TM gap above band 5 of a rectangular photonic crystal of round rods, with plane group p2mm

Light in the plane of an infinite crystal obeys −∇²E = (2πν)² εE, for the field perpendicular to the plane, where ν is 1 over the vacuum wavelength. The cell is spanned by perpendicular vectors of lengths 1 and 1.25. With centres in fractional coordinates, ε = 12 in discs of radius 0.07 centred at (0.2, 0.2), (0.2, 0.8), (0.8, 0.2) and (0.8, 0.8); ε = 12 in a disc of radius 0.05 centred at (1/2, 1/2); and ε = 1 elsewhere. Bound max ν₅(k) and min ν₆(k) over the Brillouin zone.

Bounds, including that on |k|, are rounded outwards (lower ones down, upper ones up). So are the percentages that bound gap/midgap, which come from the printed bounds on ν.

Wave vectors are listed in the reciprocal basis, so exp(2πi G·r) is periodic for integers G = (h, j), and |G|² = h² + 0.64j². The discs fill f = 4×π×0.07²/1.25 ≈ 0.04926 and π×0.05²/1.25 ≈ 0.006283 of the cell. So ε has mean 1.611 and Fourier coefficients 11 × Σ f F S, where F = 2J₁(x)/x at x = 2π|G| × radius, and S is the mean of exp(−2πi G·r) over the centres. These are the first few, with each entry calculated from unrounded values:

G | G² | x | F | S | coefficient
(0, 1) | 0.64 | 0.35, 0.25 | 0.985, 0.992 | 0.309, −1 | 0.096
(1, 0) | 1 | 0.44, 0.31 | 0.976, 0.988 | 0.309, −1 | 0.095
(1, 1) | 1.64 | 0.56, 0.40 | 0.961, 0.980 | 0.095, 1 | 0.117
(0, 2) | 2.56 | 0.70, 0.50 | 0.939, 0.969 | −0.809, 1 | −0.345
(1, 2) | 3.56 | 0.83, 0.59 | 0.916, 0.957 | −0.25, −1 | −0.190
(2, 0) | 4 | 0.88, 0.63 | 0.906, 0.951 | −0.809, 1 | −0.332
(2, 1) | 4.64 | 0.95, 0.68 | 0.892, 0.944 | −0.25, −1 | −0.186

Write [g] for a function's matrix in the kept plane waves. Ritz's method, with [ε], gives upper bounds. By Cauchy–Schwarz, multiplication by a positive g is at least the operator that is [1/g]⁻¹ on those waves and 0 on the rest. Apply that to g = c − ε, with a constant c > 12. The omitted waves then decouple and see ε = c. So replacing [ε] by c − [1/g]⁻¹ gives lower bounds, so long as each omitted wave has |k + G|² ≥ cν².

Symmetry and time reversal leave 1/4 of the zone, a quadrilateral with corners Γ = (0, 0), Y = (0, 1/2), X = (1/2, 0) and S = (1/2, 1/2). There |k| ≤ 0.641, so c = (least omitted |G| − 0.641)²/1.03², rounded down, serves up to ν = 1.03. Where a coarse search puts the edges:

waves | next G² | c | ν₅ at S | ν₆ at X | time
15 | 4 | 1.74 | ≤ 0.873, no lower bound | ≤ 0.894, no lower bound | 4 ms
47 | 11.56 | 7.17 | ≤ 0.785, no lower bound | ≤ 0.884, no lower bound | 8 ms
133 | 35.24 | 26.4 | [0.711, 0.752] | [0.865, 0.877] | 50 ms
353 | 89.96 | 73.7 | [0.7391, 0.7450] | [0.8734, 0.8749] | 0.5 s

With 353 waves, the symmetry points and corners have:

k | vacuum ν² | ν₅ | ν₆
Γ | 0, 16/25 (×2), 1 (×2), 41/25 (×4) | [0.672, 0.678] | [0.888, 0.891]
Y | 4/25 (×2), 29/25 (×4) | [0.704, 0.710] | [0.953, 0.956]
X | 1/4 (×2), 0.89 (×4) | [0.702, 0.708] | [0.873, 0.875]
S | 0.41 (×4), 1.69 (×4) | [0.739, 0.745] | [0.919, 0.922]

The quadratic form is convex in k. So on a triangle, the top Ritz value in the centre's five lowest states is greatest at a corner, and bounds ν₅ from above. Five triangles give ν₅ ≤ 0.7718:

corners | its ν there
Γ, Y, (1/4, 1/4) | 0.6979, 0.7435, 0.7205
Γ, X, (1/4, 1/4) | 0.7110, 0.7412, 0.7238
(1/4, 1/4), Y, S | 0.7251, 0.7347, 0.7718
(1/4, 1/4), X, (1/2, 1/4) | 0.7264, 0.7221, 0.7381
(1/4, 1/4), (1/2, 1/4), S | 0.7295, 0.7367, 0.7593

For ν₆, take the lower-bound form, replace it by its tangent in k at the centre, and add a large penalty, of rank five, on its own five lowest states there. The least eigenvalue is then at most ν₆², and concave in k, so it's least at a corner. Five triangles give ν₆ ≥ 0.8278:

corners | its ν there
Γ, Y, (1/4, 1/4) | 0.8492, 0.9271, 0.8924
Γ, (1/4, 0), (1/4, 1/4) | 0.8586, 0.8830, 0.8942
(1/4, 0), X, (1/4, 1/4) | 0.8824, 0.8424, 0.8943
(1/4, 1/4), Y, S | 0.9026, 0.9012, 0.8711
(1/4, 1/4), X, S | 0.8942, 0.8278, 0.8897

Now bisect the worst cell repeatedly, each half keeping its parent's bound if that is better.

triangles | max ν₅ ≤ | min ν₆ ≥ | gap/midgap ≥ | time
2 + 2 | 0.8069 | 0.7866 | not proved | 0.2 s
5 + 5 | 0.7718 | 0.8278 | 7.0% | 0.6 s
20 + 20 | 0.7451 | 0.8721 | 15.7% | 2.3 s
20 + 80 | 0.7451 | 0.8734 | 15.8% | 7.7 s

So 0.7451 < ν < 0.8734 has no TM mode. Conversely ν₅ ≥ 0.7391 at S and ν₆ ≤ 0.8749 at X, which encloses both edges and limits the ratio to 16.9%. Before rounding, the cutoff's uncertainty in those two levels makes up nearly all of the enclosures' combined width. Those two Ritz states hold 79% and 13% of their electric energy where ε = 12.

TE modes fill this gap: band 4 runs from below 0.618 at S to above 0.997 at Y.

With 147 waves and other sizes:

radius | max ν₅ | min ν₆
0.055, 0.035 | [0.787, 0.874] | [0.883, 0.899]
0.065, 0.045 | [0.722, 0.787] | [0.867, 0.885]
0.075, 0.055 | [0.669, 0.716] | [0.848, 0.869]
0.085, 0.065 | [0.624, 0.660] | [0.823, 0.855]

Raising ε anywhere lowers every frequency, so 0.787 < ν < 0.848 stays free of TM modes even if each radius errs independently by up to 0.005.